Weighted clusters for the spin-1/2 J–Q model on a bond-depleted body-centred cubic lattice, J = (0.5, 0.5, 1, 0.4), Q = 1

Spins 1/2 sit on an infinite body-centred cubic lattice with 1/3 of its bonds removed. Its 3D cell has three sites (A, B1, B2), and A(1,0,0) is A shifted by (1,0,0) cells. Each cell's eight bonds form four symmetry classes:
class 1, J₁ = 0.5: B1–B2 (making dimers)
class 2, J₂ = 0.5: A–A(1,0,0) (making chains)
class 3, J₃ = 1: B1–B2(0,0,1), B1–B2(0,1,1) (making chains)
class 4, J₄ = 0.4: A–B1(−1,0,0), A–B1(−1,−1,0), A–B2, A–B2(0,−1,0) (making one-dimensional strands)
H = Σ J Sᵢ·Sⱼ − Q Σ R counts each bond once, with Q = 1 and ħ = 1. Each cell has a term R on the ring A–B1(−1,0,0)–A(0,1,0)–B2. On a ring 1–2–3–4, R = Π₁₂Π₃₄ + Π₁₄Π₂₃, with the singlet projector Πᵢⱼ = 1/4 − Sᵢ·Sⱼ. Bound the ground-state energy per site, e.

Bounds are rounded outwards (lower ones down, upper ones up). Unless stated otherwise, gaps and percentages come from the printed numbers.

Let c₁, c₂, c₃, c₄ be the means of ⟨S·S⟩ over each class and r that of ⟨R⟩ over the rings. Then e = (1/6)c₁ + (1/6)c₂ + (2/3)c₃ + (8/15)c₄ − (1/3)r. One bond has S·S = −3/4, 1/4 at total spin 0, 1, with levels −0.375, 0.125 in classes 1 and 2; −0.75, 0.25 in class 3; −0.3, 0.1 in class 4. R lies between 0 and 3/2. Term by term, e ≥ −(2/3) × 0.375 − (2/3) × 0.75 − (4/3) × 0.3 − (1/3) × 1.5 = −1.6500.

Any state bounds e from above. These repeat a unit along the given cell vectors, perhaps with commuting or disjoint gates on top, so that interval arithmetic can evaluate them on the infinite lattice.
optimized unit | repeated by | e ≤
six unentangled spins | (2,0,0) (0,1,0) (0,0,1) | −0.55 + 10⁻⁶
two 12-site clusters | (2,1,0) (2,−1,0) (0,1,2) | −0.6529
one 12-site cluster joined by three 4-site gates | (2,0,0) (0,1,1) (0,1,−1) | −0.6978

For Anderson's cluster bound, spread one cell's total couplings, 0.5 for c₁, 0.5 for c₂, 2 for c₃, 1.6 for c₄ and −1 for r, over the matching terms in a cluster, to make an operator W. Averaged over its symmetry copies, ⟨W⟩ = 3e in the ground state, so e ≥ λ/3 for its lowest eigenvalue λ. The weights can be tuned, and other terms added with weights that cancel over equivalent places, since neither changes that average. These are five of 38 clusters tried with tuned weights, each the best trade-off of bound and simplicity in its size range, except IV, picked as a weaker contrast:
I, a class-4 bond with seven of its nine neighbours: A, B1(−1,0,0), A(−1,0,0), B2(−1,0,0), B2(−1,0,1), B1(−1,−1,0), B2, A(0,1,0), B2(−1,1,1)
II, a class-4 bond with its nine neighbours: A, B1(−1,0,0), A(−1,0,0), B2(−1,0,0), B2(−1,0,1), B1(−1,−1,0), B2, A(0,1,0), A(1,0,0), B2(−1,1,1), B2(0,−1,0)
III, a class-4 bond with its nine neighbours and two further sites: A, B1(−1,0,0), A(−1,0,0), B2(−1,0,0), B2(−1,0,1), B1(−1,−1,0), B2, A(0,1,0), A(1,0,0), B2(−1,1,1), B2(0,−1,0), B1, A(−1,1,1)
IV, a class-1 bond with its eight neighbours and three further sites: B1, B2, A, A(0,1,0), B1(−1,0,0), A(1,0,0), A(1,1,0), B1(0,0,−1), B1(0,−1,−1), B2(1,0,0), B2(0,0,1), B2(0,1,1), A(0,1,1)
V, a class-1 bond with its eight neighbours and six further sites: B1, B2, A, A(1,0,0), A(0,1,0), A(1,1,0), B1(−1,0,0), B2(1,0,0), B1(0,0,−1), B2(0,0,1), B1(0,−1,−1), B2(0,1,1), B1(0,1,0), B1(0,−1,0), B2(0,1,0), B2(0,−1,0)

The table has certified lower bounds on e, with the number of free weights in brackets. The gap is from a row's best bound to the best trial state's energy, relative to 0.6561, that state's depth below the infinite-temperature energy −1/24.
cluster | sites | bonds by class | equal weights | tuned weights | added pair terms | added four-site terms | gap | seconds
I | 9 | 1+1+3+6 | −0.9875 | −0.8451 (7) | −0.8370 (15) | −0.8324 (69) | 21% | 1
II | 11 | 1+2+3+7 | −0.9593 | −0.8096 (9) | −0.7989 (28) | not run | 15% | 1
III | 13 | 2+2+3+10 | −0.9579 | −0.8058 (13) | −0.7886 (43) | not run | 14% | 9
IV | 13 | 1+2+4+10 | −0.9028 | −0.8652 (6) | −0.8648 (21) | not run | 25% | 2
V | 16 | 3+2+8+12 | −0.9782 | −0.8181 (4) | −0.8099 (7) | not run | 17% | 21
On III, tuned weights close 58% of the gap from −0.9579 and added pair terms 6.6%. The 11 sites of II beat the 13 of IV by 0.0659.

Number the sites of III from 1 to 13. Each row's terms share its weight evenly.
for | terms | equal weight | mean in a ground state of that W | tuned weight
c₁ | 2–4 | 0.25 | −0.124 | 0.506
c₁ | 7–12 | 0.25 | −0.126 | −0.006
c₂ | 1–3 | 0.25 | −0.135 | 0.24
c₂ | 1–9 | 0.25 | −0.135 | 0.26
c₃ | 2–5 | 2/3 | −0.175 | 0.97
c₃ | 2–10 | 2/3 | −0.216 | 0.942
c₃ | 5–6 | 2/3 | −0.690 | 0.088
c₄ | 1–2 | 0.16 | −0.446 | 0.799
c₄ | 1–6 | 0.16 | −0.139 | 0.672
c₄ | 1–7 | 0.16 | −0.461 | −0.096
c₄ | 1–11 | 0.16 | −0.078 | 0.666
c₄ | 2–8 | 0.16 | −0.439 | 0.117
c₄ | 3–4 | 0.16 | −0.701 | 0.014
c₄ | 5–13 | 0.16 | −0.164 | 0.078
c₄ | 7–8 | 0.16 | −0.513 | −0.701
c₄ | 9–12 | 0.16 | −0.708 | 0.005
c₄ | 10–13 | 0.16 | −0.652 | 0.046
r | 1–2–8–7 | −1 | 1.335 | −1
Equal weights let c₃ be −0.690 on 5–6 but −0.175 on the equivalent 2–5. Tuning gives these two terms the weights 0.088 and 0.97, and both means become −0.357 in a mixture of the tuned W's lowest states. For total Sᶻ = 1/2, 3/2, 5/2, 7/2, 9/2, W's lowest levels are −2.4173, −2.4172, −2.3697, −2.2927, −2.1667, and no other sector goes below the least of them. With these rounded weights, interval Cholesky factorization proves W ≥ −2.4174, so e ≥ −0.8058.

That optimum still tells apart operators that the lattice makes equivalent. Added terms equalize the sets (a), (b) and (c) in turn, each the best of up to four tried, using nine of the 30 further free weights.
set | added terms | mean just before its turn | weight
(a) | S·S on 1–4 | 0.216 | −0.18
(a) | S·S on 1–12 | 0.167 | −0.22
(a) | S·S on 2–3 | 0.190 | −0.14
(a) | S·S on 3–6 | 0.233 | 0.22
(a) | S·S on 4–8 | 0.230 | 0.14
(a) | S·S on 7–9 | 0.227 | 0.02
(a) | S·S on 8–12 | 0.184 | 0.01
(a) | S·S on 9–11 | 0.236 | 0.15
(b) | S·S on 2–12 | −0.179 | 0.09
(b) | S·S on 4–7 | −0.280 | −0.09
(c) | S·S on 1–13 | −0.186 | 0.06
(c) | S·S on 8–13 | −0.324 | −0.06
The 18 earlier weights are now 0.55, −0.05, 0.23, 0.27, 0.97, 0.94, 0.09, 0.82, 0.67, −0.05, 0.66, 0.11, 0.01, 0.07, −0.75, 0.01, 0.05, −1. With this rounding, W ≥ −2.3922, so e ≥ −0.7974, a gain of 0.0084. With unrounded weights, the three steps bring 74%, 12% and 14% of the gain. The table's −0.7886 comes from a separate certificate, with all 43 free weights tuned to seven decimals.

The best lower bound is the table's entry for III with added pair terms, whose certificate isn't printed. So −0.7886 ≤ e ≤ −0.6978, which is 0.1478 to 0.2386 below the unentangled state's −0.55. Diagonalizing 18 sites with periods (2,−1,−1) (1,1,1) (0,1,−1) gives an uncertified −0.6772, which the upper bound rules out for the infinite lattice.
uncertified mean | optimum of cluster III | best trial state | difference × coefficient in e
c₁ | −0.2768 | −0.1657 | 0.0185
c₂ | −0.2195 | −0.1584 | 0.0102
c₃ | −0.3427 | −0.3207 | 0.0147
c₄ | −0.3467 | −0.3317 | 0.0080
r | 0.8774 | 0.7594 | 0.0393
The last column adds up to 0.0907, which differs from cluster III's gap of 0.0908 owing to rounding.

Retuning cluster III, without added terms, at other values of Q gives these bounds, beside some of its uncertified means:
Q | e ≥ | r
0.25 | −0.5970 | 0.72
0.5 | −0.6613 | 0.81
0.75 | −0.7317 | 0.87
1.25 | −0.8821 | 0.92
1.5 | −0.9598 | 0.94
2 | −1.1180 | 0.96
Used as a trial state at another Q, the original ground state has energy e + (−(1/3)r)(Q − 1), which can't be below that row's bound. Since e ≤ −0.6978, Q = 2 gives r ≤ (−1.1180 + 0.6978)/(−1/3) ≤ 1.261 and Q = 0.25 gives r ≥ (−0.5970 + 0.6978)/0.25 ≥ 0.403.